Onsager's bound with moving nuclei: three of charge 1 and mass 1/2, with four of charge −1

In the 3D continuum and in atomic units, three particles of mass 1/2 and charge 1 and four of mass 1 and charge −1 interact by Coulomb forces alone. No exchange symmetry is imposed. Bound E, the bottom of the spectrum at zero total momentum.

Final and intermediate bounds are rounded outwards (lower ones down, upper ones up), with their coefficients rounded in the safe direction. Gaps come from the printed bounds.

1. Equal shares. Drop the repulsions, and let each particle split its kinetic energy equally among its attractive pairs. Each of the 12 pairs is a hydrogen atom, ak² − 1/r ≥ −1/(4a), where k is conjugate to r and a = 1/4 + 1/6 = 5/12. So E ≥ −12/(4·(5/12)) = −7.2.

2. Tuned shares. Write the momenta as Q/3 + uᵢ for the positive particles and −Q/4 + vⱼ for the negative ones, where Σ uᵢ = Σ vⱼ = 0. Let S = Σ uᵢ² and S′ = Σ vⱼ². The commutators of rᵢⱼ with uᵢ, −vⱼ and Q are 2/3, 3/4 and 1 times the canonical one. The kinetic energy is S + S′/2 + 11Q²/24. Since (2/3)·0.599 + (3/4)·0.489 + 2807/12000 = 1, k = 0.599uᵢ − 0.489vⱼ + (2807/12000)Q is conjugate to rᵢⱼ, and Σ k² ≤ 1.4353S + 0.71737S′ + 0.65661Q². With a = 0.696, aΣ k² is at most the kinetic energy, term by term, so E ≥ −12/(4·0.696) = −125/29 ≥ −4.311.

3. Onsager's argument. Split 1/r = w + s with s = δ/(e^(δr) − 1). At wavenumber cδ, w's Fourier transform is proportional to 1/c² − Σ 2n/(n² + c²)², which is positive (Mathieu). So Σ qᵢqⱼw ≥ 0 with i = j included, and w(0) = δ/2. The w terms of all pairs are at least −(3 + 4)δ/4. Of the s terms keep only the attractions, with the last step's a and Hulthén's ak² − s ≥ −(1 − aδ)²/(4a):
E ≥ −12(1 − 0.696δ)²/(4·0.696) − 7δ/4 ≥ −4.311 + 17δ/4 − 2.088δ². At δ = 1, E ≥ −2.149.

4. A trial state. Form three separate atoms, with one particle far away. In a product of e^(−ζr) about a nucleus, the recoil's cross terms vanish, and the reduced mass is 1/3.
With one particle attached, the energy 3ζ²/2 − ζ is −1/6 at ζ = 1/3.
So E ≤ −3·(1/6) = −0.5.

Result: −2.149 ≤ E ≤ −0.5. Relative to the trial state's total binding, 0.5, the gaps are 1340% (equal shares), 762% (tuned shares) and 330% (Onsager).

Second case. Three particles of mass 1 and charge 1 and four of mass 1 and charge −1 interact by Coulomb forces alone.

1. Equal shares. Each of the 12 pairs is a hydrogen atom, ak² − 1/r ≥ −1/(4a), where k is conjugate to r and a = 1/8 + 1/6 = 7/24. So E ≥ −12/(4·(7/24)) = −72/7 ≥ −10.286.

2. Tuned shares. The kinetic energy is S/2 + S′/2 + 7Q²/24. Since (2/3)·0.507 + (3/4)·0.585 + 0.22325 = 1, k = 0.507uᵢ − 0.585vⱼ + 0.22325Q is conjugate to rᵢⱼ, and Σ k² ≤ 1.0282S + 1.0267S′ + 0.59809Q². With a = 0.486, aΣ k² is at most the kinetic energy, term by term, so E ≥ −12/(4·0.486) = −500/81 ≥ −6.173.

3. Onsager's argument. The w terms of all pairs are at least −(3 + 4)δ/4. Of the s terms keep only the attractions, with the last step's a and Hulthén's ak² − s ≥ −(1 − aδ)²/(4a):
E ≥ −12(1 − 0.486δ)²/(4·0.486) − 7δ/4 ≥ −6.173 + 17δ/4 − 1.458δ². At δ = 1.5, E ≥ −3.079.

4. A trial state. Form three separate atoms, with one particle far away. In a product of e^(−ζr) about a nucleus, the recoil's cross terms vanish, and the reduced mass is 1/2.
With one particle attached, the energy ζ² − ζ is −1/4 at ζ = 1/2.
So E ≤ −3·(1/4) = −0.75.

Result: −3.079 ≤ E ≤ −0.75. Relative to the trial state's total binding, 0.75, the gaps are 1271% (equal shares), 723% (tuned shares) and 311% (Onsager).

Third case. Three particles of mass 2 and charge 1 and four of mass 1 and charge −1 interact by Coulomb forces alone.

1. Equal shares. Each of the 12 pairs is a hydrogen atom, ak² − 1/r ≥ −1/(4a), where k is conjugate to r and a = 1/16 + 1/6 = 11/48. So E ≥ −12/(4·(11/48)) = −144/11 ≥ −13.091.

2. Tuned shares. The kinetic energy is S/4 + S′/2 + 5Q²/24. Since (2/3)·0.413 + (3/4)·0.675 + 2621/12000 = 1, k = 0.413uᵢ − 0.675vⱼ + (2621/12000)Q is conjugate to rᵢⱼ, and Σ k² ≤ 0.68228S + 1.3669S′ + 0.57248Q². With a = 0.363, aΣ k² is at most the kinetic energy, term by term, so E ≥ −12/(4·0.363) = −1000/121 ≥ −8.265.

3. Onsager's argument. The w terms of all pairs are at least −(3 + 4)δ/4. Of the s terms keep only the attractions, with the last step's a and Hulthén's ak² − s ≥ −(1 − aδ)²/(4a):
E ≥ −12(1 − 0.363δ)²/(4·0.363) − 7δ/4 ≥ −8.265 + 17δ/4 − 1.089δ². At δ = 2, E ≥ −4.121.

4. A trial state. Form three separate atoms, with one particle far away. In a product of e^(−ζr) about a nucleus, the recoil's cross terms vanish, and the reduced mass is 2/3.
With one particle attached, the energy 3ζ²/4 − ζ is −1/3 at ζ = 2/3.
So E ≤ −3·(1/3) = −1.

Result: −4.121 ≤ E ≤ −1. Relative to the trial state's total binding, 1, the gaps are 1209% (equal shares), 726.5% (tuned shares) and 312% (Onsager).

Fourth case. Three particles of mass 4 and charge 1 and four of mass 1 and charge −1 interact by Coulomb forces alone.

1. Equal shares. Each of the 12 pairs is a hydrogen atom, ak² − 1/r ≥ −1/(4a), where k is conjugate to r and a = 1/32 + 1/6 = 19/96. So E ≥ −12/(4·(19/96)) = −288/19 ≥ −15.158.

2. Tuned shares. The kinetic energy is S/8 + S′/2 + Q²/6. Since (2/3)·0.326 + (3/4)·0.753 + 523/2400 = 1, k = 0.326uᵢ − 0.753vⱼ + (523/2400)Q is conjugate to rᵢⱼ, and Σ k² ≤ 0.42511S + 1.7011S′ + 0.56986Q². With a = 0.292, aΣ k² is at most the kinetic energy, term by term, so E ≥ −12/(4·0.292) = −750/73 ≥ −10.274.

3. Onsager's argument. The w terms of all pairs are at least −(3 + 4)δ/4. Of the s terms keep only the attractions, with the last step's a and Hulthén's ak² − s ≥ −(1 − aδ)²/(4a):
E ≥ −12(1 − 0.292δ)²/(4·0.292) − 7δ/4 ≥ −10.274 + 17δ/4 − 0.876δ². At δ = 2.4, E ≥ −5.120.

4. A trial state. Form three separate atoms, with one particle far away. In a product of e^(−ζr) about a nucleus, the recoil's cross terms vanish, and the reduced mass is 0.8.
With one particle attached, the energy 5ζ²/8 − ζ is −0.4 at ζ = 0.8.
So E ≤ −3·0.4 = −1.2.

Result: −5.120 ≤ E ≤ −1.2. Relative to the trial state's total binding, 1.2, the gaps are 1163% (equal shares), 756% (tuned shares) and 327% (Onsager).